Raising a lower bound a few operators at a time: 8 electrons in 5 orbitals of thiozone with its S1–S2–S3 angle at 120°

Thiozone (S₃, SMILES S=S=S, with its heavy atoms numbered from the left), with its S1–S2–S3 angle set to 120°. It lies in the yz plane. Bond lengths in Å: S1–S2, S2–S3 1.93. We keep 8 electrons in 5 localized RHF/6-31G* orbitals, and freeze the other 40. Filled in the mean field: 1 = πx(S1–S2), 2 = πx(S2–S3), 3 = p(S1), 4 = p(S3). Empty: 5 = πx*(S1–S2–S3).

Let a_p and b_p remove an up and a down electron from orbital p, and E_pq = a_p†a_q + b_p†b_q. Then H = Σ h_pq E_pq + ½ Σ (pq|rs) (E_pq E_rs − δ_qr E_ps) is defined by these rounded integrals, with h_pq = h_qp and (pq|rs) = (qp|rs) = (rs|pq). Any others are set to zero. That can drop small repulsion integrals, apart from their mean field, which we add to h. With that and the rounding, this H is only a model of the active space. Energies are in millihartree.
h11 = −2335, h22 = −2335, h33 = −2285, h44 = −2285, h55 = −2174, h12 = −74, h15 = −2, h25 = −2, h34 = −14
(11|11) = 373, (11|22) = 231, (11|33) = 356, (11|44) = 191, (11|55) = 304, (22|22) = 373, (22|33) = 191, (22|44) = 356, (22|55) = 304, (33|33) = 456, (33|44) = 169, (33|55) = 272, (44|44) = 456, (44|55) = 272, (55|55) = 315
(12|12) = 26, (13|13) = 17, (15|15) = 85, (24|24) = 17, (25|25) = 85, (35|35) = 8, (45|45) = 8
(11|12) = 11, (11|15) = 44, (11|25) = −63, (22|12) = 11, (22|15) = −63, (22|25) = 44, (33|12) = −10, (33|15) = 83, (33|25) = −52, (44|12) = −10, (44|15) = −52, (44|25) = 83, (55|12) = 16, (55|15) = −19, (55|25) = −19
(12|15) = −31, (12|25) = −31, (13|23) = −3, (13|35) = 11, (14|24) = −3, (14|45) = −2, (15|25) = −8, (23|35) = −2, (24|45) = 11

E₀ is the lowest energy of this finite-basis H for 8 electrons with total spin 0. ⟨H⟩ is linear in the moments γ_pq = ⟨E_pq⟩ and Γ(pq|rs) = ⟨E_pq E_rs⟩ − δ_qr γ_ps, the spin-free one- and two-electron reduced density matrices (RDMs). As H is real, we can take the state to be real, with γ_pq = γ_qp and Γ(pq|rs) = Γ(rs|pq) = Γ(qp|sr). Minimizing ⟨H⟩ over all values of the moments that meet a chosen set of necessary conditions is a semidefinite program, and gives a lower bound (the variational 2-RDM method, or bootstrap).

Our operators are the excitations E_pq, the triplet excitations M_pq = √6 b_p†a_q, the singlet pairs S_pq = b_q a_p + b_p a_q, the triplet pairs T_pq = √6 a_q a_p, the hole pairs S† and T†, and c_p = √2 a_p and c†. The square roots only clear fractions. Averaging a state over all directions of its spin leaves γ and Γ unchanged, so we always do so, for trial states too. Then γ and Γ determine the averages of our operators' products. Normal ordering gives
⟨S_pq†S_rs⟩ = Γ(pr|qs) + Γ(ps|qr)
For holes, add 2δ_pq w_rs + 2δ_rs w_pq − δ_ps w_rq − δ_rq w_ps to each Γ(pq|rs), where w = δ − γ.

The N-representability conditions that we impose are:
- Sum rules, two for the number of electrons and one for the total spin: Σ γ_pp = 8, Σ_r Γ(pq|rr) = 7γ_pq and Σ_r Γ(pr|rq) = −2γ_pq.
- Box bounds: 0 ≤ γ_pp ≤ 2, 0 ≤ Γ(pp|qq) ≤ 4, and any other γ is within ±1 and Γ within ±2.
- ⟨A†A⟩ ≥ 0 for each single operator A above.
- The square O†O has ⟨O†O⟩ ≥ 0 for every real combination O of the operators in a chosen basis, so that their moment matrix ⟨A†B⟩ is positive semidefinite. It has a block for each type of operator, and the constant 1 counts as type E. Complete blocks give the P (S, T), Q (S†, T†) and G (E, M) conditions. With only two holes, Q alone would already be exact.

This H is small enough to diagonalize, so we do that first. To make a trial state, we take the main kets of the exact lowest state, and optimize and round their amplitudes. This trial state, which we don't normalize, gives an upper bound. In its kets, pq creates the singlet pair a_p†b_q† + a_q†b_p†, and pp creates a_p†b_p†.
ψ = 50|11 22 33 44⟩ − 10|11 33 44 55⟩ − 10|22 33 44 55⟩ − 5|12 33 44 55⟩ − 2|11 25 33 44⟩ − 2|15 22 33 44⟩
Its energy is U ≈ −11002.338, and its correlation energy, counted from its first ket, is 36. The orbitals hold 1.91, 1.91, 2.00, 2.00 and 0.19 electrons, each rounded separately. By the gap we mean U minus the lower bound, and by a gain or loss a rise or fall of the lower bound. We also solve with complete blocks beforehand, and use that bound and E₀ to judge our progress and decide when to stop.

We start with these operators in the basis:
Complete blocks: E, M, T, T†
The bound is then −11019.26.

At each step we look for single operators or small groups that would rule out the current minimizer, and shortlist them, mainly by cheap estimates that use ψ. We try each candidate by solving again, and keep the one that raises the bound most per operator. Those that we show or work through are picked afterwards: the winner, and a sample that favours large gains and violations. Choices are made before rounding, and ties or very near ties are broken arbitrarily. Gains, losses and computed bounds follow from the rounded gaps, so a very small gain or loss shows as zero. Moments, matrix entries, weights and other diagnostics are each rounded from unrounded values, so they can disagree in the last digits, or show as zero when small. Numbers are computed in floating point unless they are called proved. Proved bounds are rounded outwards, and the windows between them come from the printed numbers, as do percentages. By the minimizer we mean the optimal moments, taken near their analytic centre if they aren't unique.

The dual solution is a certificate: it writes ⟨H⟩ as the bound plus nonnegative terms, such as weighted squares. A term's slack is its value in ψ, so the slacks add up to the gap and show where the bound, or ψ, falls short. In a tight certificate, an operator's square can therefore have a large weight only if the operator nearly annihilates ψ. A certificate's split into squares isn't unique, so squares that we quote in different places can come from different splits. If a square averages to −v at the minimizer, forcing it up to zero should raise the bound by about kv²/2, where k is its stiffness. A new operator often gains more than that, since it allows other squares too. One extra solve gives the stiffness of every square: 1/k = gᵀ(∇²Φ)⁻¹g, where g is the gradient of that average with respect to the independent moments, and Φ = −μ Σ log det is the interior-point solver's barrier, summed over the blocks and scalar inequalities, at the central path's point with μ = gap/200.

Step 1. The gap is 16.92. We try 22 candidates, and show 7.
Terms with most slack, taking at most one from each block: the square of E44 + 0.93 E22 − 0.53 E15 − 4 + … with weight 159 has 7.3; the square of M12 − M21 − 0.74 M44 − 0.72 M11 + … with weight 2.6 has 1.8.
The off-diagonal moments that lower the minimizer's energy most, relative to ψ, are Γ(15|51) = −0.19 (−0.09 in ψ; coefficient 85 in ⟨H⟩, counting every term with this moment), Γ(25|52) = −0.19 (−0.09 in ψ; coefficient 85 in ⟨H⟩), Γ(15|15) = −0.46 (−0.36 in ψ; coefficient 85 in ⟨H⟩) and Γ(25|25) = −0.46 (−0.36 in ψ; coefficient 85 in ⟨H⟩).
add | lowest eigenvector of the enlarged matrix | eigenvalue −v | eigenvector's square in ψ | k | kv²/2 | gain
S11†, S15† | 0.8 S15† + 0.6 S11† | −0.035 | 0.025 | 610 | 0.37 | 0.63
S11†, S22†, S55† | 0.7 S11† + 0.7 S22† + 0.3 S55† | −0.45 | 0.017 | 100 | 10 | 7.36
S11†, S33†, S55† | 0.8 S11† + 0.6 S33† + 0.3 S55† | −0.28 | 0.039 | 51 | 2.0 | 4.22
S22†, S25† | 0.8 S25† + 0.6 S22† | −0.035 | 0.025 | 610 | 0.37 | 0.63
S22†, S44† | 0.8 S44† + 0.5 S22† | −0.061 | 0.041 | 120 | 0.22 | 0.33
S33†, S44† | 0.7 S33† + 0.7 S44† | −0.036 | 0 | 24 | 0.02 | 0.01
S33†, S55† | S33† + 0.1 S55† | −0.033 | 0.037 | 420 | 0.23 | 0.49
We keep S11†, S22† and S55†. To see why S22† and S55† go together, note that S22†|11 33 44 55⟩ = S55†|11 22 33 44⟩. These kets have amplitudes −10 and 50 in ψ, so they cancel in S22† + 0.2 S55†. Its square averages to 0 in ψ, against 0.14 for S22† alone. The new certificate has S55† in the square of S11† + S22† + 0.47 S55†, with weight 14, and its cross terms with S55† supply 27 of the coefficient 85 of Γ(15|15) in ⟨H⟩.

Step 2. The gap is 9.56. We try 6 candidates, and show 5.
Terms with most slack: the square of E44 + 0.8 E22 + 0.5 E55 − 4 + … with weight 210 has 3.4.
The minimizer has Γ(45|45) = −0.19 (0.00 in ψ; coefficient 8 in ⟨H⟩) and Γ(24|24) = −0.05 (0.00 in ψ; coefficient 17 in ⟨H⟩). For A = S44†, B = S22† and C = S55†,
⟨A†A⟩ = 4 − 4γ44 + 2Γ(44|44) = 0
⟨A†B⟩ = 2Γ(24|24) = −0.10, ⟨B†B⟩ = 4 − 4γ22 + 2Γ(22|22) = 0.18
⟨A†C⟩ = 2Γ(45|45) = −0.38, ⟨B†C⟩ = 2Γ(25|25) = −0.74, ⟨C†C⟩ = 4 − 4γ55 + 2Γ(55|55) = 3.16
So O = A + 0.8B + 0.3C has ⟨O†O⟩ = −0.34, against 0.071 in ψ.
Adding S44† would give the enlarged matrix the lowest eigenvalue −0.24, whose eigenvector's square has stiffness 31, which suggests a gain of 0.89. It gains 1.08.
Other candidates:
add | eigenvector | −v | in ψ | k | kv²/2 | gain
S12† | 0.6 S11† + 0.6 S22† − 0.5 S12† + 0.3 S55† | −0.010 | 0.0050 | 1000 | 0.05 | 0.16
S15† | 0.7 S15† − 0.5 S22† + 0.4 S11† − 0.06 S55† | −0.12 | <0.001 | 450 | 3.2 | 4.54
S25† | 0.7 S25† − 0.5 S11† + 0.4 S22† − 0.06 S55† | −0.12 | <0.001 | 450 | 3.2 | 4.54
S33† | 0.7 S33† + 0.5 S11† + 0.4 S22† + 0.3 S55† | −0.24 | 0.035 | 31 | 0.89 | 1.08
We keep S15†, which puts a singlet pair into πx(S1–S2) and πx*(S1–S2–S3). Since S15† puts an electron into the nearly full πx(S1–S2), it nearly annihilates ψ, and its square averages to only 0.0058 there. The new certificate has S15† in the square of S15† + 0.55 S11† − 0.46 S22† − 0.03 S55†, with weight 48.

Step 3. The gap is 5.02. We try 5 candidates, and show 4.
(a) The minimizer has Γ(44|44) = 1.95 (2.00 in ψ) and Γ(45|45) = −0.16 (0.00 in ψ; coefficient 8 in ⟨H⟩). For A = S44† and B = S55†,
⟨A†A⟩ = 4 − 4γ44 + 2Γ(44|44) = 0
⟨A†B⟩ = 2Γ(45|45) = −0.32, ⟨B†B⟩ = 4 − 4γ55 + 2Γ(55|55) = 3.25
So O = A + 0.1B has ⟨O†O⟩ = −0.032, against 0.036 in ψ.
Adding S44† would give eigenvalue −0.17 and stiffness 37, so we expect 0.53. It gains 1.03.
(b) The minimizer has γ55 = 0.34 (0.19 in ψ) and Γ(25|52) = −0.20 (−0.09 in ψ; coefficient 85 in ⟨H⟩). For A = S25†, B = S22† and C = S11†,
⟨A†A⟩ = 2 − γ22 − γ55 + Γ(22|55) + Γ(25|52) = 0
⟨A†B⟩ = −2γ25 + 2Γ(22|25) = −0.09, ⟨B†B⟩ = 4 − 4γ22 + 2Γ(22|22) = 0.19
⟨A†C⟩ = 2Γ(12|15) = 0.03, ⟨B†C⟩ = 2Γ(12|12) = 0.14, ⟨C†C⟩ = 4 − 4γ11 + 2Γ(11|11) = 0.16
So O = A + 0.6B − 0.5C has ⟨O†O⟩ = −0.11, against 0.001 in ψ.
Adding S25† would give eigenvalue −0.074 and stiffness 450, so we expect 1.2. It gains 1.89.
(c) The minimizer has Γ(35|35) = −0.18 (0.00 in ψ; coefficient 8 in ⟨H⟩), Γ(33|33) = 1.90 (2.00 in ψ), Γ(13|13) = −0.038 (0.00 in ψ; coefficient 17 in ⟨H⟩), γ11 = 1.878, γ33 = 1.949, γ55 = 0.34, Γ(11|11) = 1.84, Γ(15|15) = −0.34 and Γ(55|55) = 0.30. For O = S33† + 0.8 S11† + 0.3 S55†,
⟨O†O⟩ = [4 − 4γ33 + 2Γ(33|33)] + 0.64[4 − 4γ11 + 2Γ(11|11)] + 0.09[4 − 4γ55 + 2Γ(55|55)] + 3.2Γ(13|13) + 1.2Γ(35|35) + 0.96Γ(15|15) = 0.00 + 0.11 + 0.29 − 0.12 − 0.22 − 0.33 = −0.27, against 0.071 in ψ.
Adding S33† would give eigenvalue −0.21 and stiffness 24, so we expect 0.53. It gains 1.73.
Gains from other candidates: S12† → 0.38.
We keep S25†, which puts a singlet pair into πx(S2–S3) and πx*(S1–S2–S3). Since S25† puts an electron into the nearly full πx(S2–S3), it nearly annihilates ψ, and its square averages to only 0.0058 there. The new certificate has S25† in the square of S25† − 0.64 S11† + 0.5 S22† − 0.26 S15† + …, with weight 34, and its cross terms with S25† supply 68 of the coefficient 88 of Γ(22|25) in ⟨H⟩.

Step 4. The gap is 3.13. We try 4 candidates.
Terms with most slack: the square of E31 − E42 + 0.9 E35 − 0.9 E45 + … with weight 10 has 0.8; the square of M35 − M45 − 0.24 M32 + 0.24 M41 + … with weight 3.3 has 0.45.
(a) The minimizer has Γ(35|35) = −0.16 (0.00 in ψ; coefficient 8 in ⟨H⟩), Γ(33|33) = 1.946 (2.00 in ψ), Γ(13|13) = −0.028 (0.000 in ψ; coefficient 17 in ⟨H⟩), γ11 = 1.890, γ33 = 1.973, γ55 = 0.28, Γ(11|11) = 1.86, Γ(15|15) = −0.36 and Γ(55|55) = 0.25. For O = S33† + 0.8 S11† + 0.3 S55†,
⟨O†O⟩ = [4 − 4γ33 + 2Γ(33|33)] + 0.64[4 − 4γ11 + 2Γ(11|11)] + 0.09[4 − 4γ55 + 2Γ(55|55)] + 3.2Γ(13|13) + 1.2Γ(35|35) + 0.96Γ(15|15) = 0.00 + 0.10 + 0.30 − 0.09 − 0.19 − 0.35 = −0.23, against 0.071 in ψ.
Adding S33† would give eigenvalue −0.17 and stiffness 30, so we expect 0.43. It gains 1.30.
(b) The minimizer has Γ(44|44) = 1.946 (2.00 in ψ), γ55 = 0.275 (0.19 in ψ), Γ(24|54) = −0.020 (0.000 in ψ; coefficient 22 in ⟨H⟩), γ22 = 1.890, γ44 = 1.973, Γ(22|55) = 0.336 and Γ(25|52) = −0.159. For O = S44† + 0.9 S25†,
⟨O†O⟩ = [4 − 4γ44 + 2Γ(44|44)] + 0.81[2 − γ22 − γ55 + Γ(22|55) + Γ(25|52)] + 3.6Γ(24|54) = 0.000 + 0.010 − 0.072 = −0.062, against 0.0047 in ψ.
Adding S44† would give eigenvalue −0.17 and stiffness 30, so we expect 0.43. It gains 1.30.
(c) The minimizer has γ55 = 0.28 (0.19 in ψ) and Γ(11|22) = 3.58 (3.64 in ψ). For A = S12†, B = S15† and C = S25†,
⟨A†A⟩ = 2 − γ11 − γ22 + Γ(11|22) + Γ(12|21) = 0.035
⟨A†B⟩ = −γ25 + Γ(11|25) + Γ(12|51) = 0.033, ⟨B†B⟩ = 2 − γ11 − γ55 + Γ(11|55) + Γ(15|51) = 0.012
⟨A†C⟩ = −γ15 + Γ(12|25) + Γ(15|22) = 0.033, ⟨B†C⟩ = −γ12 + Γ(12|55) + Γ(15|52) = 0.000, ⟨C†C⟩ = 2 − γ22 − γ55 + Γ(22|55) + Γ(25|52) = 0.012
So O = A − 0.9B − 0.9C has ⟨O†O⟩ = −0.064, against 0.0028 in ψ.
Adding S12† would give eigenvalue −0.034 and stiffness 2300, so we expect 1.3. It gains 1.28.
Gains from other candidates: S34† → 0.01.
We keep S33†, which puts a singlet pair into p(S1). The new certificate has S33† in the square of S33† + 0.73 S11† + 0.56 S15† + 0.2 S55† + …, with weight 8.9, and its cross terms with S33† supply 6.9 of the coefficient 8 of Γ(35|35) in ⟨H⟩.

Step 5. The gap is 1.830. We try 3 candidates.
Terms with most slack: the square of E42 + 0.96 E45 − 0.4 E41 + 0.39 E24 + … with weight 23 has 0.60; the square of M45 − 0.23 M42 + 0.15 M32 + 0.08 M35 + … with weight 12 has 0.35.
(a) The minimizer has Γ(45|45) = −0.13 (0.00 in ψ; coefficient 8 in ⟨H⟩), Γ(24|24) = −0.024 (0.000 in ψ; coefficient 17 in ⟨H⟩), Γ(44|44) = 1.959 (2.00 in ψ), γ22 = 1.890, γ44 = 1.979, γ55 = 0.25, Γ(22|22) = 1.863, Γ(25|25) = −0.37 and Γ(55|55) = 0.23. For O = S44† + 0.9 S22† + 0.3 S55†,
⟨O†O⟩ = [4 − 4γ44 + 2Γ(44|44)] + 0.81[4 − 4γ22 + 2Γ(22|22)] + 0.09[4 − 4γ55 + 2Γ(55|55)] + 3.6Γ(24|24) + 1.2Γ(45|45) + 1.08Γ(25|25) = 0.00 + 0.13 + 0.31 − 0.09 − 0.16 − 0.40 = −0.21, against 0.052 in ψ.
Adding S44† would give eigenvalue −0.14 and stiffness 37, so we expect 0.36. It gains 1.070.
(b) The minimizer has Γ(33|44) = 3.94 (4.00 in ψ) and Γ(11|11) = 1.864 (1.886 in ψ). For A = S11†, B = S34†, C = S22† and D = S55†,
⟨A†A⟩ = 4 − 4γ11 + 2Γ(11|11) = 0.154
⟨A†B⟩ = 2Γ(13|14) = 0.001, ⟨B†B⟩ = 2 − γ33 − γ44 + Γ(33|44) + Γ(34|43) = 0.011
⟨A†C⟩ = 2Γ(12|12) = 0.144, ⟨B†C⟩ = 2Γ(23|24) = 0.001, ⟨C†C⟩ = 4 − 4γ22 + 2Γ(22|22) = 0.164
⟨A†D⟩ = 2Γ(15|15) = −0.713, ⟨B†D⟩ = 2Γ(35|45) = 0.048, ⟨C†D⟩ = 2Γ(25|25) = −0.735, ⟨D†D⟩ = 4 − 4γ55 + 2Γ(55|55) = 3.46
So O = A − B + 0.9C + 0.4D has ⟨O†O⟩ = −0.031, against 0.0014 in ψ.
Adding S34† would give eigenvalue −0.012 and stiffness 110, so we expect 0.008. It gains 0.018.
Gains from other candidates: S12† → 1.078.
We keep S12†, which puts a singlet pair into πx(S1–S2) and πx(S2–S3).

Step 6. The gap is 0.752. We try 2 candidates.
Slack in each block or other part of the certificate, leaving out any that rounds to zero: E 0.29, M 0.38, S† 0.08.
Terms with most slack: the square of M45 + 0.17 M42 − 0.06 M41 − 0.06 M24 + … with weight 23 has 0.32; the square of E42 + 0.9 E45 − 0.32 E41 + 0.29 E24 + … with weight 24 has 0.24; the square of S33† + 0.45 S11† + 0.33 S22† − 0.26 S25† + … with weight 24 has 0.08.
(a) The minimizer has Γ(45|45) = −0.08 (0.00 in ψ; coefficient 8 in ⟨H⟩), Γ(24|24) = −0.018 (0.000 in ψ; coefficient 17 in ⟨H⟩), Γ(44|44) = 1.989 (2.000 in ψ), γ22 = 1.900, γ44 = 1.994, γ55 = 0.21, Γ(22|22) = 1.875, Γ(25|25) = −0.37 and Γ(55|55) = 0.20. For O = S44† + 0.9 S22† + 0.2 S55†,
⟨O†O⟩ = [4 − 4γ44 + 2Γ(44|44)] + 0.81[4 − 4γ22 + 2Γ(22|22)] + 0.04[4 − 4γ55 + 2Γ(55|55)] + 3.6Γ(24|24) + 0.8Γ(45|45) + 0.72Γ(25|25) = 0.002 + 0.122 + 0.142 − 0.065 − 0.064 − 0.266 = −0.129, against 0.001 in ψ.
Adding S44† would give eigenvalue −0.10 and stiffness 84, so we expect 0.42. It gains 0.610.
(b) The minimizer has Γ(22|22) = 1.875 (1.886 in ψ) and Γ(33|44) = 3.983 (4.000 in ψ). For A = S22†, B = S34† and C = S55†,
⟨A†A⟩ = 4 − 4γ22 + 2Γ(22|22) = 0.1512
⟨A†B⟩ = 2Γ(23|24) = 0.0024, ⟨B†B⟩ = 2 − γ33 − γ44 + Γ(33|44) + Γ(34|43) = 0.004
⟨A†C⟩ = 2Γ(25|25) = −0.733, ⟨B†C⟩ = 2Γ(35|45) = 0.014, ⟨C†C⟩ = 4 − 4γ55 + 2Γ(55|55) = 3.56
So O = A − 0.7B + 0.2C has ⟨O†O⟩ = −0.0049, against 0 in ψ.
Adding S34† would give eigenvalue −0.0055 and stiffness 110, so we expect 0.002. It gains 0.004.
We keep S44†, which puts a singlet pair into p(S3). The new certificate has S44† in the square of S44† + 0.1 S25† + 0.09 S22† + 0.03 S55† + …, with weight 51, and its cross terms with S44† supply 7.1 of the coefficient 8 of Γ(45|45) in ⟨H⟩.

With 8 operators added, the bound is −11002.480 and the gap is 0.142. We stop here, because little is left to gain in this way.

To judge what completing one block would gain, we can add up kv²/2 over the negative eigenvectors that it would have at the last minimizer:
block | lowest eigenvalue | Σ kv²/2 | gain
S | 0.013 | 0 | 0.000
S† | −0.0012 | 0.008 | 0.022
Completing every block, which gives all of P, Q and G, would leave a gap of 0.120. Adding the T1 and T2 conditions as well, ⟨O†O + OO†⟩ ≥ 0 for every cubic O, would leave 0.120.

To see which of the first 5 choices still matter, we take each out of the final basis in turn:
operators | gain when added | loss if removed now
S11†, S22†, S55† | 7.36 | 15.73
S15† | 4.54 | 1.515
S25† | 1.89 | 1.515
S33† | 1.30 | 0.610
S12† | 1.078 | 0.618

Call an orbital full if it holds over 1.5 electrons in ψ, empty if under 0.5, and otherwise half-full. This is what the bound loses when a whole class of operators is taken out of the basis, leaving aside the constant and any linear operators:
block | takes electrons from | puts them into | operators | loss
E | full | full | 16 | 88.1
E | empty | full | 4 | 33.0
E | full | empty | 4 | 6.64
E | empty | empty | 1 | 0.000
M | full | full | 16 | 0.030
M | empty | full | 4 | 0.181
M | full | empty | 4 | 0.017
M | empty | empty | 1 | 0.000
S† | – | full, full | 5 | 16.76
S† | – | empty, full | 2 | 6.70
S† | – | empty, empty | 1 | 12.74
T | full, full | – | 6 | 0.000
T | empty, full | – | 4 | 0.000
T† | – | full, full | 6 | 0.110
T† | – | empty, full | 4 | 0.106

A cheaper search takes the candidate with the highest score per operator at each step, without trying the others. Let −v be the lowest eigenvalue that the candidate's block would have at the minimizer, and s the average in ψ of that eigenvector's square. To offset the factors √6, we divide the violations in blocks M, T and T† by 3 before comparing them. From the same start, each score picks up to 8 operators, and stops sooner if it finds no candidate that fits. These are its picks, and the gap after each:
By the violation v: S11†, S22† and S55† → 9.56; S33† → 8.48; S44† → 7.43; S15† → 2.346; S25† → 0.760; S12† → 0.142.
By the relative violation v/(v + s): S13† and S14† → 16.92; S23† → 16.91; S24† → 16.90; S35† → 16.88; S45† → 16.86; S11† and S55† → 13.47.
By their product v²/(v + s): S11†, S22† and S55† → 9.56; S33† → 8.48; S44† → 7.43; S15† → 2.346; S25† → 0.760; S12† → 0.142.
By the estimate kv²/2, capped at gap × v/(v + s): S11†, S22† and S55† → 9.56; S15† → 5.02; S25† → 3.13; S12† → 1.847; S44† → 0.752; S33† → 0.142.
The search above left 0.142 after 8 operators.

The sum-of-squares certificate for the conditions that we chose, rounded to rational numbers and verified in exact arithmetic, proves E₀ ≥ −11002.481. These are some of its main squares:
weight | operator | slack
94 | E44 − 0.68 E15 + 0.68 E25 − 4 + … | 0.016
84 | S15† + 0.8 S25† − 0.34 S12† − 0.22 S22† + … | 0.0002
50 | S11† + 0.55 S12† − 0.5 S25† + 0.2 S55† + … | 0.0001
45 | S22† + 0.6 S25† + 0.31 S12† + 0.14 S55† | <0.0001
26 | M25 + 0.48 M15 + 0.3 M55 + 0.26 M21 + … | 0.005
20 | M15 + 0.72 M22 + 0.51 M55 + 0.47 M44 + … | 0.007
Note that S11†|22 33 44 55⟩ = S55†|11 22 33 44⟩. These kets have amplitudes −10 and 50 in ψ, so they cancel in S11† + 0.2 S55†. Its square averages to 0 in ψ, against 0.14 for S11† alone.

With the trial state, we have proved −11002.481 ≤ E₀ ≤ −11002.338, a window of 0.143, or 0.40% of ψ's correlation energy. Our earlier diagonalization gave E₀ ≈ −11002.458, so the lower bound is off by 0.023 and the upper by 0.120.